When does the finite-range well 1 + 8r⁶ first bind in two dimensions, |m| = 1? Pointwise and averaged bounds

Take H = −∇² − g v(r) (ħ = 1, mass ½) in the continuum in two dimensions, with v(r) = 1 + 8r⁶ for r < 1 and v = 0 beyond. Bound states with |m| = 1 appear at g = g₁, g₂, …. Write the radial function at zero energy as r f, and bound g₁ by iterating from f₀ = 1. Compare the start 1 − 2r/3, and the case of |m| = 2.

Bounds are rounded outwards (lower ones down, upper ones up), and Temple's parameter ρ is rounded down. Errors and gaps come from the printed numbers.

Let h = Gf be the bounded solution of −h″ − 3h′/r = v f on r ≤ 1 with h′(1) = −2h(1), which joins on to the radial function 1/r outside. G has a positive kernel and eigenvalues 1/gⱼ, so g₁ lies between the extremes of f/Gf for any positive f (Collatz–Wielandt). Put fₙ₊₁ = Gfₙ.

v f₀ = 1 + 8r⁶
f₁ = 3/4 − r²/8 − r⁸/10
f₀/f₁ has its minimum 1/(3/4) = 4/3 ≈ 1.3333 at r = 0, and has its maximum 1/(21/40) = 40/21 ≈ 1.9048 at r = 1. Indeed f₀ − (4/3)f₁ = r²(5 + 4r⁶)/30 ≥ 0.
v f₁ = 3/4 − r²/8 + 6r⁶ − 11r⁸/10 − 4r¹⁴/5
f₂ = 747/1600 − 3r²/32 + r⁴/192 − 3r⁸/40 + 11r¹⁰/1200 + r¹⁶/360
f₁/f₂ has its minimum (3/4)/(747/1600) = 400/249 ≈ 1.6064 at r = 0, and has its maximum (21/40)/(227/720) = 378/227 ≈ 1.6652 at r = 1. Indeed f₁ − (400/249)f₂ = r²(2295 − 750r² + 1836r⁶ − 1320r⁸ − 400r¹⁴)/89640 ≥ 0.
v f₂ = 747/1600 − 3r²/32 + r⁴/192 + 747r⁶/200 − 33r⁸/40 + 61r¹⁰/1200 − 3r¹⁴/5 + 137r¹⁶/1800 + r²²/45
f₃ = 147001/518400 − 747r²/12800 + r⁴/256 − r⁶/9216 − 747r⁸/16000 + 11r¹⁰/1600 − 61r¹²/201600 + r¹⁶/480 − 137r¹⁸/648000 − r²⁴/28080
f₂/f₃ has its minimum (747/1600)/(147001/518400) = 242028/147001 ≈ 1.6464 at r = 0, and has its maximum (227/720)/(6664741/34944000) = 33051200/19994223 ≈ 1.6530 at r = 1.

G is symmetric, so aᵢ₊ⱼ = ∫₀¹ r³ v fᵢ fⱼ dr depends only on i + j, and each aₖ/aₖ₊₁ is a Rayleigh quotient above g₁.
a₀ = 1/4 + 4/5 = 21/20 = 1.05
a₁ = 3/16 − 1/48 + 3/5 − 11/120 − 2/45 = 227/360 ≈ 0.6305556, a₀/a₁ = 378/227 ≈ 1.665198
a₂ = 6664741/17472000 ≈ 0.3814527, a₁/a₂ = 33051200/19994223 ≈ 1.653037
a₃ ≈ 0.2309046, a₂/a₃ ≈ 1.651992
a₄ ≈ 0.1397819, a₃/a₄ ≈ 1.651892

Temple's inequality needs a number ρ ≤ g₂. Here Tr G = ∫₀¹ r v dr/2 = 3/4 = 0.75, so g₁ ≤ a₁/a₂ ≤ 1.654 gives g₂ ≥ 1/(3/4 − 1/1.654) ≥ 6.87. With ρ = 6.87, g₁ ≥ (ρaₖ₊₁ − aₖ)/(ρaₖ₊₂ − aₖ₊₁) if the numerator is positive, and k = 0 gives about 3.28192/1.99002. The row for fₙ gives the extremes of fₙ₋₁/fₙ, and then Temple's lower and Rayleigh's upper bound from the unrounded moments up to a₂ₙ, each pair with its relative gap.

iterate | least ratio | greatest | gap/g₁ | Temple | Rayleigh | gap/g₁
f₁ | 1.33 | 1.91 | 35% | 1.6491 | 1.6531 | 0.24%
f₂ | 1.606 | 1.666 | 3.6% | 1.651859 | 1.651892 | 0.0020%
f₃ | 1.6464 | 1.6531 | 0.41% | 1.65188045 | 1.65188078 | 0.000020%

A validated node count gives 1.651880662 < g₁ < 1.651880664, and g₂ ≈ 16.21. Measured from the middle of that interval, the last step divided the least ratio's error by 8.4 and Rayleigh's by 97. Knowing g₂ ≥ 16.2 would raise Temple's bound at f₂ to 1.65188040, and cut its error from 0.0013% to 0.000016%.

Starting instead from f₀ = 1 − 2r/3:
v f₀ = 1 − 2r/3 + 8r⁶ − 16r⁷/3
f₁ = 37/108 − r²/8 + 2r³/45 − r⁸/10 + 16r⁹/297
f₀/f₁ has its minimum (1/3)/(19/88) = 88/57 ≈ 1.5439 at r = 1, and has its maximum 1/(37/108) = 108/37 ≈ 2.9189 at r = 0. Indeed f₀ − (88/57)f₁ = (1 − r)²(3625 + 2120r + 2100r² + 1552r³ + 1004r⁴ + 456r⁵ − 92r⁶ − 640r⁷)/7695 ≥ 0.
v f₁ = 37/108 − r²/8 + 2r³/45 + 74r⁶/27 − 11r⁸/10 + 608r⁹/1485 − 4r¹⁴/5 + 128r¹⁵/297
f₂ = 648531/3291200 − 37r²/864 + r⁴/192 − 2r⁵/1575 − 37r⁸/1080 + 11r¹⁰/1200 − 608r¹¹/212355 + r¹⁶/360 − 128r¹⁷/95931
f₁/f₂ has its minimum (19/88)/(1802803/13693680) = 2956590/1802803 ≈ 1.6400 at r = 1, and has its maximum (37/108)/(648531/3291200) = 30443600/17510337 ≈ 1.7386 at r = 0.
a₀ = 1/4 − 4/15 + 2/27 + 4/5 − 32/33 + 8/27 = 1093/5940 ≈ 0.1840067
a₁ = 755473/6846840 ≈ 0.1103389, a₀/a₁ = 3779594/2266419 ≈ 1.667650
a₂ ≈ 0.06673199, a₁/a₂ ≈ 1.653464
So a₁/a₂ gives g₁ ≤ 1.6535, an error of 0.098% instead of 0.074%, and f₁/f₂ lies between 1.639 and 1.739, a gap of 6.1% instead of 3.6%.

For |m| = 2, the radial function is r²f, −h″ − 5h′/r = v f with h′(1) = −4h(1), and aᵢ₊ⱼ = ∫₀¹ r⁵ v fᵢ fⱼ dr. From f₀ = 1:
v f₀ = 1 + 8r⁶
f₁ = 3/8 − r²/12 − r⁸/12
f₀/f₁ has its minimum 1/(3/8) = 8/3 ≈ 2.6667 at r = 0, and has its maximum 1/(5/24) = 24/5 = 4.8 at r = 1. Indeed f₀ − (8/3)f₁ = 2r²(1 + r⁶)/9 ≥ 0.
v f₁ = 3/8 − r²/12 + 3r⁶ − 3r⁸/4 − 2r¹⁴/3
f₂ = 17/160 − r²/32 + r⁴/384 − r⁸/32 + 3r¹⁰/560 + r¹⁶/480
f₁/f₂ has its minimum (3/8)/(17/160) = 60/17 ≈ 3.5294 at r = 0, and has its maximum (5/24)/(241/4480) = 2800/723 ≈ 3.8728 at r = 1. Indeed f₁ − (60/17)f₂ = r²(308 − 105r² + 308r⁶ − 216r⁸ − 84r¹⁴)/11424 ≥ 0.
a₀ = 1/6 + 2/3 = 5/6 ≈ 0.8333333
a₁ = 1/16 − 1/96 + 1/4 − 3/56 − 1/30 = 241/1120 ≈ 0.2151786, a₀/a₁ = 2800/723 ≈ 3.872752
a₂ = 17/960 − 1/256 + 1/3840 + 17/240 − 9/448 + 11/6720 − 1/80 + 151/73920 + 1/1680 = 239/4224 ≈ 0.05658144, a₁/a₂ = 31812/8365 ≈ 3.802989
a₃ = 4762531/319334400 ≈ 0.01491393, a₂/a₃ = 18068400/4762531 ≈ 3.793865
a₄ ≈ 0.003932467, a₃/a₄ ≈ 3.792513
Tr G = 3/8 = 0.375 and g₁ ≤ a₁/a₂ ≤ 3.803 allow ρ = 8.92. Temple's quotient at f₂ is about 0.07645082/0.02016367, so the moments give 3.79151 ≤ g₁ ≤ 3.79252, while f₁/f₂ lies between 3.52 and 3.873. These gaps are 0.027% and 9.3% of the node count's g₁ ≈ 3.792.